The order of the levels of an ion with a frozen exponential core

In the continuum in three dimensions, H = −½∇² + V(r) in atomic units, with V(r) = −3/r − 2(1/r + 1)e^(−2r). A level's label starts with its number of radial nodes plus ℓ + 1. In what order do the lowest levels come, and how short a proof does each step have?

Bounds are rounded outwards (lower ones down, upper ones up), and each staircase's heights away from the curve that it bounds, sometimes with an extra margin. Gaps between levels come from the printed numbers.

At a fixed energy ε, w = √r times the radial function obeys w″ = Qw in the variable ln r, with Q = (ℓ + ½)² + 2r²(V − ε). By Sturm's theorem its zeros count the sector's levels below ε, and raising Q can only remove zeros. So a staircase above Q can prove that one level is below ε, and a staircase below Q that the next is above. The table lists consecutive levels from a validated integration, with the running number of states, not counting spin. It then gives the gap to the next level, between the middles of their intervals and relative to the lower one's binding energy, a separating ε, and the fewest steps found for the two staircases, with at most 60 each and round radii.

level | E between | states | gap | ε | steps
1s | −10.61 and −10.60 | 1 | 83% | −4 | 5 + 4
2s | −1.800 and −1.799 | 2 | 6.4% | – | none found
2p | −1.684 and −1.683 | 5 | 61% | −1 | 5 + 8
3s | −0.6530 and −0.6529 | 6 | 6.4% | – | none found
3p | −0.6114 and −0.6113 | 9 | 13% | −0.56 | 25 + 15
3d | −0.5339 and −0.5338 | 14 | 36% | −0.48 | 11 + 9
4s | −0.3408 and −0.3407 | 15 | 4.9% | – | none found
4p | −0.3242 and −0.3241 | 18 | 8.7% | −0.305 | 43 + 45
4d | −0.2961 and −0.2960 | 23 | – | – | –

Three of these pairs of staircases are written out below. On a step of height ±k², let a be k times its length in ln r. Then y = w′/w becomes k(y + k tanh a)/(k + y tanh a) for +k², and k(y − k tan a)/(k + y tan a) for −k². A finite first step starts w at y = k, and the last step adds a zero if it's entered with y < −k. A wall is an infinitely high step, which starts w at zero or ends the count. Each row gives the radius where a step ends, its height (proved in interval arithmetic), a, the new y and the zeros so far. The proof itself uses unrounded a and y.

For 2p < −1, Q = 2.25 − 6r + 2r² + (−4r − 4r²)e^(−2r), and a staircase above Q must give at least one zero:
r | height | a | y | zeros
0.36 | 2.26 | – | 1.503 | 0
0.67 | −0.6 | 0.4812 | 0.5458 | 0
2.05 | −2.04 | 1.597 | −4.056 | 0
3.9 | 9.24 | 1.955 | 4.029 | 1
∞ | wall | – | – | 1

For 3s > −1, Q = 0.25 − 6r + 2r² + (−4r − 4r²)e^(−2r), and a staircase below Q must give at most two zeros:
r | height | a | y | zeros
0.017 | 0.08 | – | 0.2828 | 0
0.048 | −0.22 | 0.4869 | 0.02619 | 0
0.094 | −0.64 | 0.5377 | −0.4422 | 0
0.18 | −1.36 | 0.7576 | −2.410 | 0
0.6 | −3.79 | 2.344 | −0.1826 | 1
2.6 | −5.06 | 3.298 | −0.5454 | 2
3.7 | −2.04 | 0.5039 | −1.689 | 2
∞ | 5.38 | – | k ≈ 2.319 | 2

For 3p < −0.56, Q = 2.25 − 6r + 1.12r² + (−4r − 4r²)e^(−2r), and a staircase above Q must give at least two zeros:
r | height | a | y | zeros
0.115 | 2.26 | – | 1.503 | 0
0.185 | 1.17 | 0.5142 | 1.216 | 0
0.245 | 0.58 | 0.2139 | 1.030 | 0
0.31 | 0.1 | 0.07441 | 0.8481 | 0
0.37 | −0.37 | 0.1076 | 0.6800 | 0
0.43 | −0.78 | 0.1327 | 0.5097 | 0
0.5 | −1.16 | 0.1624 | 0.3092 | 0
0.57 | −1.57 | 0.1642 | 0.09760 | 0
0.65 | −1.95 | 0.1834 | −0.1593 | 0
0.73 | −2.34 | 0.1776 | −0.4421 | 0
0.84 | −2.7 | 0.2306 | −0.8838 | 0
1 | −3.15 | 0.3094 | −1.726 | 0
1.75 | −3.71 | 1.078 | 7.948 | 1
2.1 | −5.4 | 0.4237 | 2.714 | 1
3 | −5.78 | 0.8575 | −0.02805 | 1
3.4 | −5.26 | 0.2871 | −0.7077 | 1
3.7 | −4.65 | 0.1823 | −1.176 | 1
4 | −3.85 | 0.1530 | −1.630 | 1
4.4 | −2.48 | 0.1501 | −2.214 | 1
4.8 | −0.75 | 0.07535 | −2.825 | 1
5.3 | 1.91 | 0.1369 | −3.653 | 1
6 | 6.57 | 0.3180 | −5.102 | 1
6.9 | 14.18 | 0.5263 | −9.487 | 1
9.8 | 51.02 | 2.506 | 7.851 | 2
∞ | wall | – | – | 2

For 3d > −0.56, Q = 6.25 − 6r + 1.12r² + (−4r − 4r²)e^(−2r), and a staircase below Q must give no zeros:
r | height | a | y | zeros
0.53 | 2.26 | – | 1.503 | 0
0.74 | 1.25 | 0.3732 | 1.286 | 0
0.91 | 0.59 | 0.1588 | 1.113 | 0
1.1 | −0.02 | 0.02682 | 0.9159 | 0
1.3 | −0.55 | 0.1239 | 0.7138 | 0
1.5 | −0.98 | 0.1417 | 0.5192 | 0
1.7 | −1.33 | 0.1443 | 0.3300 | 0
2 | −1.71 | 0.2125 | 0.04535 | 0
3.3 | −1.99 | 0.7064 | −1.128 | 0
3.7 | −1.44 | 0.1373 | −1.486 | 0
4.2 | −0.66 | 0.1030 | −1.936 | 0
4.7 | 0.78 | 0.09934 | −2.361 | 0
5.4 | 2.78 | 0.2315 | −2.924 | 0
6.5 | 6.5 | 0.4727 | −3.639 | 0
∞ | 14.56 | – | k ≈ 3.816 | 0

For 3d < −0.48, Q = 6.25 − 6r + 0.96r² + (−4r − 4r²)e^(−2r), and a staircase above Q must give at least one zero:
r | height | a | y | zeros
0.67 | 6.26 | – | 2.502 | 0
1.1 | 1.49 | 0.6052 | 1.500 | 0
1.45 | −0.21 | 0.1266 | 1.018 | 0
1.85 | −1.21 | 0.2680 | 0.5706 | 0
2.35 | −2.08 | 0.3450 | 0.04576 | 0
3.7 | −2.83 | 0.7636 | −1.525 | 0
4.3 | −1.81 | 0.2022 | −2.346 | 0
5.1 | 0.62 | 0.1344 | −3.721 | 0
6.2 | 5.96 | 0.4768 | −8.151 | 0
9.2 | 32.31 | 2.243 | 6.450 | 1
∞ | wall | – | – | 1

For 4s > −0.48, Q = 0.25 − 6r + 0.96r² + (−4r − 4r²)e^(−2r), and a staircase below Q must give at most three zeros:
r | height | a | y | zeros
0.017 | 0.08 | – | 0.2828 | 0
0.047 | −0.21 | 0.4660 | 0.03995 | 0
0.093 | −0.64 | 0.5460 | −0.4330 | 0
0.175 | −1.36 | 0.7372 | −2.251 | 0
0.55 | −3.9 | 2.261 | 0.05837 | 1
0.86 | −5.35 | 1.034 | −3.672 | 1
5.5 | −9.24 | 5.640 | −0.7330 | 3
7.2 | −3.72 | 0.5195 | −2.346 | 3
∞ | 6.81 | – | k ≈ 2.610 | 3